Moment hierarchy for the spin-1/2 Heisenberg model on the square-hexagon-dodecagon lattice, J = (1, 0.3, 1)

Spins 1/2 sit on the infinite square-hexagon-dodecagon lattice (4.6.12). Its 2D cell has twelve sites (A1 to A12), and A10(−1,1) is A10 shifted by (−1,1) cells. Each cell's 18 bonds form three symmetry classes:
class 1, J₁ = 1: A1–A4, A2–A3, A5–A6, A7–A9, A8–A11, A10–A12 (making dimers)
class 2, J₂ = 0.3: A1–A2, A3–A4, A5–A11, A6–A8, A7–A10, A9–A12 (making dimers)
class 3, J₃ = 1: A1–A5, A2–A10(−1,1), A3–A8(0,1), A4–A9, A6–A7, A11–A12(−1,0) (making dimers)
H = Σ J Sᵢ·Sⱼ counts each bond once, with ħ = 1. Bound the ground-state energy per site, e.

Bounds and proved ranges are rounded outwards (lower ends down, upper ends up), and a tiny safety margin can shift even round values. Gaps and percentages come from the printed numbers.

Let c₁, c₂, c₃ be the means of ⟨S·S⟩ over each class. Then e = 0.5 c₁ + 0.15 c₂ + 0.5 c₃. Squares give a first bound. Their four-spin terms cancel by S×S = iS, and an unbonded pair is given its extreme S·S.
Let S be A1's spin, and L₁ the spin of A4, L₂ the spin of A2 and L₃ the spin of A5. For U = −2.07 S − 0.5 L₁ − 0.12 L₂ − 0.5 L₃ + iS×(L₁ + 0.24 L₂ + L₃) and V = 1.04 + S·(L₁ + 0.24 L₂ + L₃),
  0 ≤ U†·U + V² = 4.295275 + 6.29 S·L₁ + 1.8744 S·L₂ + 6.29 S·L₃ + L₁² + 0.48 L₁·L₂ + 2L₁·L₃ + 0.0576 L₂² + 0.48 L₂·L₃ + L₃².
On average S·L₁ = c₁, S·L₂ = c₂, S·L₃ = c₃, L₁² = 0.75, L₁·L₂ ≤ 0.25, L₁·L₃ ≤ 0.25, L₂² = 0.75, L₂·L₃ ≤ 0.25 and L₃² = 0.75, so 6.29 c₁ + 1.8744 c₂ + 6.29 c₃ ≥ −6.578475.
Multiplying by 0.07949 gives e ≥ −0.52293 + R, with the remainder R = 0.000008 c₁ + 0.00101 c₂ + 0.000008 c₃ (rounded away from zero). Since c₁ ≥ −3/4, c₂ ≥ −3/4 and c₃ ≥ −3/4, R ≥ −0.00077. So e ≥ −0.5237.

Any state bounds e from above. These repeat a unit along the given cell vectors, perhaps with commuting or disjoint gates on top, so that interval arithmetic can evaluate them on the infinite lattice.
optimized unit | repeated by | e ≤
twelve unentangled spins | (1,0) (0,1) | −0.2875 + 10⁻⁶
twelve spins with 18 commuting gates exp(−iθSᶻSᶻ), one a bond, in local axes | (1,0) (0,1) | −0.4279
two 12-site clusters | (1,0) (1,−2) | −0.4692
two 12-site clusters joined by four 4-site gates | (1,0) (1,−2) | −0.4713

The matrix ⟨P†Q⟩ over any list of operators is positive semidefinite in every state. A ground state averaged over symmetries keeps its energy, so entries can be equated under translations and 12 point operations, and many vanish or coincide by spin symmetries and time reversal. Optimizing over the remaining entries, or moments, is a semidefinite program, whose dual certificate is verified in interval arithmetic. The list is centred on A1, with 1 included, and reach is the sum of an operator's sites' distances from the centre, in bonds. For example, with A1, A4, A2 as sites 0 to 2, the matrix's real part, summed over components, includes
P \ Q | S₀ | S₁ | S₂ | iS₀×S₁ | iS₀×S₂
S₀ | 3/4 | c₁ | c₂ | −c₁ | −c₂
S₁ | c₁ | 3/4 | ⟨S₁·S₂⟩ | c₁ | 0
S₂ | c₂ | ⟨S₁·S₂⟩ | 3/4 | 0 | c₂
iS₀×S₁ | −c₁ | c₁ | 0 | 3/8 − (1/2)c₁ | (1/2)⟨S₁·S₂⟩
iS₀×S₂ | −c₂ | 0 | c₂ | (1/2)⟨S₁·S₂⟩ | 3/8 − (1/2)c₂

rung | operators added (how many) | moments | e ≥ | relative gap to −0.4713 | uncertified c₁, c₂, c₃ | seconds
1 | Sᵢ to reach 1 (4) | 6 | −0.8626 | 83% | −0.75, −0.75, −0.75 | <0.1
2 | Sᵢ to reach 6 (52) | 112 | −0.8626 | 83% | −0.75, −0.75, −0.75 | <0.1
3 | Sᵢ·Sⱼ on bonds to reach 5 (18) | 157 | −0.6132 | 30% | −0.56, −0.36, −0.55 | <0.1
4 | Sᵢ×Sⱼ on bonds to reach 7 (30) | 330 | −0.4895 | 3.9% | −0.46, −0.20, −0.46 | 0.2
5 | rank-2 SᵢSⱼ on bonds to reach 5 (18) | 330 | −0.4895 | 3.9% | −0.46, −0.20, −0.46 | 0.2
6 | products of spins two steps apart to reach 4 (63) | 868 | −0.4838 | 2.7% | −0.46, −0.18, −0.45 | 0.8
7 | three-spin products to reach 4 (40) | 1372 | −0.4776 | 1.3% | −0.46, −0.14, −0.45 | 2
8 | Sᵢ to reach 8 (88); Sᵢ·Sⱼ on bonds to reach 11 (66); Sᵢ×Sⱼ on bonds to reach 15 (117); rank-2 SᵢSⱼ on bonds to reach 11 (66); products of spins two steps apart to reach 10 (270); three-spin products to reach 8 (116) | 6914 | −0.4765 | 1.1% | −0.46, −0.13, −0.45 | 110
Rank 2 is the symmetric traceless part of the tensor product, and pairs two steps apart get all three products. Three-spin products live on connected triples, as Sᵢ(Sⱼ·Sₖ) and Sᵢ·(Sⱼ×Sₖ). The levels of a two-arm star require c₁ + c₃ ≥ −1, but rungs 1, 2 and 3 have −1.50, −1.50 and −1.11. Rung 4 has −0.92.

Starting from rung 7's −0.4776, each group of operators is either dropped or extended by one shell, and the extensions' gains were used to choose rung 8:
operators | e ≥ if dropped | next reach (how many) | moments | e ≥ if extended
Sᵢ | −0.4799 | 7 (69) | 1579 | −0.4775
Sᵢ·Sⱼ on bonds | −0.4776 | 7 (30) | 1465 | −0.4776
Sᵢ×Sⱼ on bonds | −0.4802 | 9 (45) | 1598 | −0.4774
rank-2 SᵢSⱼ on bonds | −0.4776 | 7 (30) | 1465 | −0.4776
products of spins two steps apart | −0.4785 | 6 (114) | 1816 | −0.4773
three-spin products | −0.4838 | 5 (52) | 1611 | −0.4774
Dropping three-spin products costs most, 0.0062 or 98% of that rung's gap. Adding Sᵢ·Sⱼ on bonds gained 0.2494 at first, but none of that is lost by dropping them now.

Rung 8 raises the −0.5237 worked out above to −0.4765, with a separate certificate that isn't printed. So −0.4765 ≤ e ≤ −0.4713, which is 0.1838 to 0.1890 below the unentangled state's −0.2875. Quantum Monte Carlo on 768 sites at temperature 1/40 gives an uncertified −0.4734 ± 0.0001, 60% of the way from the lower bound to the upper. Minimizing and maximizing a mean under rung 7 and e ≤ −0.4713 bounds it too.
symmetry-averaged mean | rung 8, uncertified | best trial state | proved range
c₁ | −0.463 | −0.475 | −0.568 to −0.346
c₂ | −0.127 | −0.060 | −0.244 to −0.031
c₃ | −0.452 | −0.450 | −0.559 to −0.335
S·S on A1–A3 (2 steps) | 0.106 | not run | 0.023 to 0.184
S·S on A1–A6 (2 steps) | 0.206 | not run | 0.171 to 0.231
S·S on A1–A7 (3 steps) | −0.223 | not run | −0.286 to −0.158
S·S on A1–A8 (3 steps) | −0.087 | not run | not run
S·S on A1–A10 (4 steps) | 0.083 | not run | not run

At other values of the spin S, rung 7 and a state with commuting gates, its repeating unit and angles chosen afresh for each row, give these bounds, beside the rung's uncertified means, all divided by S²:
S | e/S² ≥ | e/S² ≤ | relative gap | c₁ | c₂ | c₃ | S·S on A1–A3
1 | −1.5080 | −1.4024 | 7.5% | −1.40 | −0.76 | −1.39 | 0.68
3/2 | −1.3779 | −1.3126 | 5.0% | −1.25 | −0.85 | −1.25 | 0.79
2 | −1.3166 | −1.2698 | 3.7% | −1.18 | −0.90 | −1.18 | 0.84
5/2 | −1.2811 | −1.2449 | 2.9% | −1.14 | −0.92 | −1.14 | 0.88
3 | −1.2581 | −1.2285 | 2.4% | −1.12 | −0.94 | −1.12 | 0.90